Bottom of the lowest band, from local energies, in a one-dimensional lattice with a centre of inversion

A particle in the infinite continuum has H = −∇² + V, where

V = C₁ − 0.5 C₂ + 0.3 C₃
C₁ = cos x
C₂ = cos 2x
C₃ = cos 4x

Here x is the position times the lattice's wave number b, and energies are in units of ħ²b²/2m. Bound the least energy E₀, which is measured from V's mean.

Bounds are rounded outwards (lower ones down, upper ones up). Percentages come from the printed numbers.

Term by term V ≥ −(1×1 + 0.5×1 + 0.3×1) = −1.8, and subdividing the cell proves V ≥ v = −1.28. To improve on E₀ ≥ −1.28, write H = (∇ + ∇S)†·(∇ + ∇S) + ε, with S real and periodic. Here ε = V + ∇²S − |∇S|² is the local energy of exp(−S). The first term is nonnegative and annihilates exp(−S), so min ε ≤ E₀ ≤ max ε (Barta).

Build S from C₁, C₂ and C₃. Each symmetrized wave C below has −∇²C = tC, so its coefficient in ∇Cᵢ·∇Cⱼ is that in CᵢCⱼ times (tᵢ + tⱼ − t)/2.

wave | t | size at most
C₁ | 1 | 1
C₂ | 4 | 1
C₃ | 16 | 1
C₄ = cos 3x | 9 | 1
C₅ = cos 5x | 25 | 1
C₆ = cos 6x | 36 | 1
C₇ = cos 8x | 64 | 1

C₁² = 1/2 + (1/2) C₂, so |∇C₁|² = 1/2 − (1/2) C₂
C₁C₂ = (1/2) C₁ + (1/2) C₄, so ∇C₁·∇C₂ = C₁ − C₄
C₁C₃ = (1/2) C₄ + (1/2) C₅, so ∇C₁·∇C₃ = 2 C₄ − 2 C₅
C₂² = 1/2 + (1/2) C₃, so |∇C₂|² = 2 − 2 C₃
C₂C₃ = (1/2) C₂ + (1/2) C₆, so ∇C₂·∇C₃ = 4 C₂ − 4 C₆
C₃² = 1/2 + (1/2) C₇, so |∇C₃|² = 8 − 8 C₇

For S = s₁C₁ + s₂C₂ + s₃C₃, ε has mean −0.5 s₁² − 2 s₂² − 8 s₃², and its terms include C₁ times 1 − s₁ − 2 s₁s₂, C₂ times −0.5 − 4 s₂ + 0.5 s₁² − 8 s₂s₃ and C₃ times 0.3 − 16 s₃ + 2 s₂².

The coefficients 1, −0.125 and 0.01875 would make ∇²S cancel V. Tuned for a term-by-term estimate, S = C₁ + 0.018 C₃ gives
ε = −0.502592 + 0.012 C₃ − 0.072 C₄ + 0.072 C₅ + 0.002592 C₇.
The waves add up to at most 0.1586 in size, so E₀ ≥ −0.662.

Tuned for the true minimum, S = 0.94 C₁ + 0.008 C₂ + 0.015 C₃ gives
ε = −0.443728 + 0.04496 C₁ − 0.09116 C₂ + 0.060128 C₃ − 0.04136 C₄ + 0.0564 C₅ + 0.00096 C₆ + 0.0018 C₇.
At x = π, ε ≈ −0.532, and subdivision proves −0.533 ≤ ε ≤ −0.23 everywhere.

Since min ε is concave in S, it can be maximized numerically, and then proved by subdivision. The listed waves join S in order of their terms' sizes in the last ε above. The shortfall is measured from the upper end of −0.49647440 ≤ E₀ ≤ −0.49647439, which Ritz's method and a Schur complement give in 56 fully symmetric functions (the ground state is positive, so it has that symmetry).

waves in S | rounded coefficients of C₁, C₂, C₃ | E₀ ≥ | relative shortfall | time
C₁, C₂ and C₃ | 0.94, 0.008, 0.015 | −0.531 | 7.0% | 9 ms
+ C₄, C₅ | 0.97, −0.006, 0.015 | −0.5027 | 1.3% | 26 ms
+ C₆, C₇ | 0.99, 0.003, 0.017 | −0.49672 | 0.049% | 13 ms
+ 7 more from the previous row's ε | 0.99, 0.003, 0.017 | −0.49647477 | 7.7×10⁻⁵% | 40 ms

The dual of the first row minimizes the energy over densities subject only to the uncertainty relation ⟨−∇²⟩ ≥ (1/4) ⟨C₁⟩²/⟨1/2 − (1/2) C₂⟩ and those for other mixtures of C₁, C₂ and C₃. These means are uncertified:

mean of | relaxed density | ground state
C₁ | −0.65 | −0.69
C₂ | 0.33 | 0.29
C₃ | −0.10 | 0.001
−∇² | 0.31 | 0.34

Second-order perturbation theory gives −1²×(1/2)/1 − 0.5²×(1/2)/4 − 0.3²×(1/2)/16 ≈ −0.5341, which is provably too low, by about 7.6% of |E₀|.